Bounds on the lowest ²A₁ and ⁴E levels of LiH₃³⁺ (right-angled pyramid, R = 1.5 bohr)

Three electrons move in the continuum around fixed nuclei: H(1), H(2) and H(3) are each a distance R from Li, in three perpendicular directions, where R = 1.5. In atomic units Ĥ = h₁ + h₂ + h₃ + 1/r₁₂ + 1/r₁₃ + 1/r₂₃, with h = −∇²/2 − 3/r_Li − 1/r_H(1) − 1/r_H(2) − 1/r_H(3). Energies omit the nuclear repulsion, 3·3/1.5 + 3·1/2.121 ≈ 7.414. The point group is C3v, with Li at (0, 0, −0.43), H(1) at (1.22, 0, 0.43), H(2) at (−0.61, 1.06, 0.43) and H(3) at (−0.61, −1.06, 0.43). In each of the sectors ²A₁ (totally symmetric) and ⁴E (transforming like x), the levels are E₀ ≤ E₁ ≤ …, with each multiplet counted once. Enclose E₀.

Bounds are rounded outwards (lower ones and ρ down, upper ones up). Percentage gaps come from the printed numbers.

The simplest bound unites the centres. With the hydrogen-like g_A = −∇²/2 − 6/r_A, h = (1/2)g_Li + (1/6)g_H(1) + (1/6)g_H(2) + (1/6)g_H(3), so dropping the repulsion and filling each g's shells gives at least −40.5 for doublets (1s² 2s) and −27 for quartets (1s 2s 2p). The states of h below −0.9 are counted by the eigenvalues above 1 of its Birman–Schwinger kernel. Expanding that in 2024 Sturmians, with a bound on the rest, shows that eigenvalue number 30 is at most 0.963, so there are only 29: 10×a₁ + 9×e + a₂. Gaussian orbitals |i⟩ approximate those, and 4×a₁ + 3×e more allow for correlation. Bounds on their residuals prove h ≥ Σ eᵢ|i⟩⟨i| − 0.9(1 − P), where P projects on all 39. These are the main ones used below, with their radius about the centre of charge, their mean inverse distance from each kind of centre (which shows where they sit) and their e:

orbital | √⟨r²⟩ | ⟨1/r_Li⟩ | ⟨1/r_H(1)⟩ | e
1a₁ | 0.701 | 2.98 | 0.68 | −6.518
2a₁ | 1.34 | 0.97 | 0.81 | −3.369
1e | 1.43 | 0.84 | 0.78 | −3.144
3a₁ | 1.82 | 0.89 | 0.51 | −2.510
2e | 1.9 | 0.65 | 0.62 | −1.989
4a₁ | 2.2 | 0.56 | 0.52 | −1.820
3e | 2.2 | 0.55 | 0.52 | −1.799
5a₁ | 2.7 | 0.56 | 0.45 | −1.647
1a₂ | 3.2 | 0.37 | 0.38 | −1.135

Without repulsion a configuration has its bare energy, the sum of its e. Bazley's projection restores part of the repulsion: by Cauchy–Schwarz, 1/r₁₂ is at least the operator that is (Q r₁₂ Q)⁻¹ on a set Q of orbital pairs and 0 elsewhere. One use of it is to split Ĥ into pairs, as half the sum of hᵢ + hⱼ + 2/rᵢⱼ. Each term is then above −8.541 (³A₁) as a triplet and −10.072 (¹A₁) as a singlet. That gives (3/4)(−8.541 − 10.072) ≥ −13.960 for doublets, which have on average 3/2 pairs of each kind, and (3/2)(−8.541) ≥ −12.812 for quartets, whose three pairs are all triplets. With the three projected repulsions kept together, a state with an electron outside P is only known to lie above the other two electrons' bound plus that electron's −0.9. That is a ceiling on the bounds, at −11.460 − 0.9 = −12.360 for doublets and −9.188 − 0.9 = −10.088 for quartets. With all pairs in Q, the sectors with the lowest bounds are:

sector | lowest configuration | bare | configurations | E₀ ≥
²A₁ | (1a₁)² 2a₁ | −6.518 − 6.518 − 3.369 = −16.405 | 3656 | −13.425
²E | (1a₁)² 1e | −6.518 − 6.518 − 3.144 = −16.180 | 6588 | −13.226
²A₂ | (1a₁)² 1a₂ | −6.518 − 6.518 − 1.135 = −14.171 | 2928 | ceiling
⁴E | 1a₁ 2a₁ 1e | −6.518 − 3.369 − 3.144 = −13.031 | 3042 | −11.125
⁴A₂ | 1a₁ (1e)² | −6.518 − 3.144 − 3.144 = −12.806 | 1469 | −10.878
⁴A₁ | 1a₁ 2a₁ 3a₁ | −6.518 − 3.369 − 2.510 = −12.397 | 1586 | −10.601

The next bare energies in ²A₁ are (1a₁)² 3a₁ at −15.546, (1a₁)² 4a₁ at −14.856 and (1a₁)² 5a₁ at −14.683. The next bare energies in ⁴E are 1a₁ 1e 3a₁ at −12.172, 1a₁ 2a₁ 2e at −11.876 and 1a₁ 2a₁ 3e at −11.686. With Q limited to pairs of the lowest orbitals (36 s in all), the ceiling and the first two levels' bounds are:

orbitals | ²A₁ ceiling | E₀ ≥ | E₁ ≥ | ⁴E ceiling | E₀ ≥ | E₁ ≥
2 | −12.539 | −14.150 | −13.685 | −10.563 | −12.392 | −12.174
4 | −12.534 | −14.145 | −13.676 | −10.147 | −11.522 | −11.241
5 | −12.511 | −13.654 | −13.432 | −10.142 | −11.236 | −11.232
8 | −12.508 | −13.641 | −13.256 | −10.133 | −11.222 | −11.033
13 | −12.496 | −13.612 | −12.944 | −10.121 | −11.190 | −10.426
18 | −12.489 | −13.604 | −12.864 | −10.120 | −11.187 | −10.417
29 | −12.483 | −13.590 | −12.856 | −10.114 | −11.175 | −10.409
33 | −12.458 | −13.559 | −12.818 | −10.108 | −11.165 | −10.393
39 | −12.360 | −13.425 | −12.709 | −10.088 | −11.125 | −10.361

For a normalized ψ of K symmetrized correlated Gaussians, λ = ⟨Ĥ⟩ is an upper bound and r = (Ĥ − λ)ψ is the residual. If λ < ρ ≤ E₁, then (Ĥ − E₀)(Ĥ − ρ) ≥ 0, which gives Temple's E₀ ≥ λ − ‖r‖²/(ρ − λ). Even with half its kinetic energy, h is certified to stay above −12. So with T the electrons' kinetic energy and any s > 0, Ĥ + c ≥ (T + s)/2 for c = 36 + s/2. Dividing the product by Ĥ + c discounts the residual's short wavelengths, and gives the weighted bound E₀ ≥ λ − μ(ρ + c)/(ρ − λ) for a certified μ ≥ 2⟨r|(T + s)⁻¹|r⟩. Both norms are rounded up far enough to cover the rounding of λ.

²A₁ has ρ = −12.709, s = 10 and c = 41:

K | λ | ‖r‖² | μ | Temple's bound | weighted bound | seconds
1 | −12.396 | 43.2 | 1.22 | no bound | no bound | 0.2
2 | −12.979 | 38.0 | 0.410 | −153.8 | −55.940 | 0.4
4 | −13.128 | 26.7 | 0.176 | −76.9 | −25.012 | 0.9
8 | −13.203 | 15.4 | 0.0806 | −44.4 | −17.819 | 2.4
16 | −13.241 | 14.2 | 0.0401 | −40.0 | −15.374 | 7.9
32 | −13.258 | 6.66 | 0.0109 | −25.4 | −13.820 | 26
64 | −13.263 | 4.17 | 0.00278 | −20.80 | −13.405 | 78

In the last row ρ − λ = 0.554, so the weighted bound subtracts 0.00278·28.291/0.554 ≤ 0.142.

⁴E has ρ = −10.361, s = 10 and c = 41:

K | λ | ‖r‖² | μ | Temple's bound | weighted bound | seconds
1 | −10.210 | 28.1 | 1.02 | no bound | no bound | 0.2
2 | −10.767 | 26.7 | 0.370 | −76.6 | −38.690 | 0.4
4 | −10.913 | 19.1 | 0.145 | −45.6 | −18.962 | 0.9
8 | −11.033 | 14.6 | 0.0819 | −32.8 | −14.768 | 2.3
16 | −11.075 | 9.05 | 0.0319 | −23.8 | −12.444 | 6.8
32 | −11.090 | 5.53 | 0.0122 | −18.68 | −11.603 | 22
64 | −11.096 | 2.83 | 0.00337 | −14.95 | −11.237 | 75

In the last row ρ − λ = 0.735, so the weighted bound subtracts 0.00337·30.639/0.735 ≤ 0.141.

Here are the lower bounds together. In brackets is each one's gap to the best upper bound, relative to the ionization energy (the ion's ground energy, from a separate trial function, less this level's upper bound: −11.328 + 13.263 = 1.935 for ²A₁) and the mean electron repulsion (1.793 for ⁴E).

method | ²A₁ | ⁴E
united centres | −40.5 (1408%) | −27 (887%)
bare | −16.405 (162%) | −13.031 (108%)
pairs | −13.960 (36%) | −12.812 (96%)
Bazley, 39 orbitals | −13.425 (8.4%) | −11.125 (1.6%)
Temple | −20.80 (390%) | −14.95 (215%)
weighted | −13.405 (7.3%) | −11.237 (7.9%)
E₀ ∈ | [−13.405, −13.263] | [−11.125, −11.096]

⁴E − ²A₁ is in [2.138, 2.309], and the first row whose bound on ⁴E proves that order is "bare". Adding at least 7.414 for the centres puts ²A₁ above −5.991, at least 1.731 above separated ground-state Li⁺ + H + H⁺ + H⁺ (at most −(3 − 5/16)² − 1/2 ≤ −7.722, by a screened 1s² trial function). Adding at least 7.414 for the centres puts ⁴E above −3.711, at least 1.789 above separated ground-state Li²⁺ + H + H + H⁺ (−9/2 − 1/2 − 1/2 = −5.5). The lowest doublet is ²A₁, as the same methods give ²E ≥ −13.226 and at least −12.360 in every other sector. The lowest quartet is ⁴E, as the same methods give ⁴A₂ ≥ −10.878 and ⁴A₁ ≥ −10.601. The last trial functions have these means, which are not bounds (Σ runs over the electrons or their pairs, and equivalent centres are averaged):

state | kinetic energy | r₁₂ | Σ1/rᵢⱼ | Σ1/r_Li | Σ1/r_H(1)
²A₁ | 8.566 | 1.53 | 2.838 | 6.112 | 2.111
⁴E | 7.249 | 1.96 | 1.793 | 4.506 | 2.206